Three proposed lower bounds for masses 3/2, 1 and 4 and charges −1, −1 and 5

In the 3D continuum (ħ = 1), three particles with masses 3/2, 1 and 4 and charges −1, −1 and 5 have
H = p₁²/3 + p₂²/2 + p₃²/8 + 1/r₁₂ − 5/r₁₃ − 5/r₂₃.
E is the bottom of the spectrum at zero total momentum.
Test these claims.
(a) Particle 1 has at least −150/11, and screens particle 2's attraction from 5 to 4, so E ≥ −150/11 − 0.8·4²/2.
(b) With reduced masses the bare state is exp(−60r₁₃/11 − 4r₂₃), where ⟨r₁₂⟩ ≤ 0.4785. Bazley's projection gives E ≥ −260/11 + min(1/0.4785, 15/2).
(c) With reduced masses 12/11 and 0.8, the cross term p₁·p₂ vanishes for s orbitals and the repulsion is positive, so E ≥ −150/11 − 10.

Final and intermediate bounds are rounded outwards (lower ones down, upper ones up) unless marked otherwise, with their coefficients rounded in the safe direction and the masses around a fixed centre up. The gap comes from the printed bounds.

1. A trial state. Any state's mean energy bounds E from above. Put r₁₂ = x + y, r₁₃ = x + z, r₂₃ = y + z, with volume r₁₂r₁₃r₂₃ dx dy dz. For the weight exp(−αx − βy − γz), let Π = αβγ. In units of 1/Π³, the overlap (the integral of 1) is 2(α + β + γ)(αβ + αγ + βγ) − 4Π, and the integral of 1/r₁₂ is 2α²β² + (α + β + γ)Π. By parts, ψ = e^(−F) has ⟨p²⟩ = ⟨∇²F⟩/2. Take ψ = exp(−r₁₂/2 − 7r₁₃ − 9r₂₃/2).
ψ² has (α, β, γ) = (15, 10, 23), Π = 3450 and overlap 2·48·725 − 4·3450 = 55800. 1/r₁₂ gives 2·150² + 165600 = 210600, 1/r₁₃ gives 2·345² + 165600 = 403650 and 1/r₂₃ gives 2·230² + 165600 = 271400.
Then p₁² gives (1/2)·210600 + 7·403650 = 2930850, p₂² gives (1/2)·210600 + (9/2)·271400 = 1326600 and p₃² gives 7·403650 + (9/2)·271400 = 4046850. The kinetic energy is (1/3)·2930850 + (1/2)·1326600 + (1/8)·4046850 = 8584425/4 and the net attraction is −210600 + 5·403650 + 5·271400 = 3164650.
Multiplying the exponents by λ gives ⟨H⟩ ≤ 38.4607λ² − 56.7141λ. At λ ≈ 0.7373, E ≤ −56.7141²/(4·38.4607) ≤ −20.907.

2. A bound that holds. Since p₃² = (p₁ + p₂)² = p₁²/4 − p₂²/3 + (4/3)((3/4)p₁ + p₂)², the kinetic energy is at least that of masses 1.38 and 1.10 around a fixed centre. Without 1/r₁₂ the ground state is exp(−6.9r₁₃ − 11r₂₃/2), at −69/4 − 55/4 = −31, and the next level is 165/16 higher. The bare ground state has ⟨r₁₂⟩ = 3/13.8 + 3/11 − (3·6.9² + 7·6.9·(11/2) + 3·(11/2)²)/(2·12.4³) ≤ 0.3592, so by Cauchy–Schwarz 1/r₁₂ is at least 1/0.3592 times its projector. That lifts this one state and leaves the next level where it is.
E ≥ −31 + min(1/0.3592, 165/16) = −12669/449 ≥ −28.217.

3. The claims.
(a) comes to −20.037 (rounded down), and is false: the trial state lies at least 0.87 below it. By Newton's theorem 1/r₂₃ is the most that a spherical cloud can repel, so this is an upper bound.
(b) comes to about −21.546, which the bounds here don't decide. The argument fails. That state isn't an eigenfunction without repulsion. The term (1/4)p₁·p₂ takes both signs, and a correlated state can make it negative.
(c) comes to about −23.636, which the bounds here don't decide. The argument fails. The term (1/4)p₁·p₂ takes both signs, and a correlated state can make it negative.

Result: −28.217 ≤ E ≤ −20.907. The gap is 35.0% of the trial state's total binding, 20.907.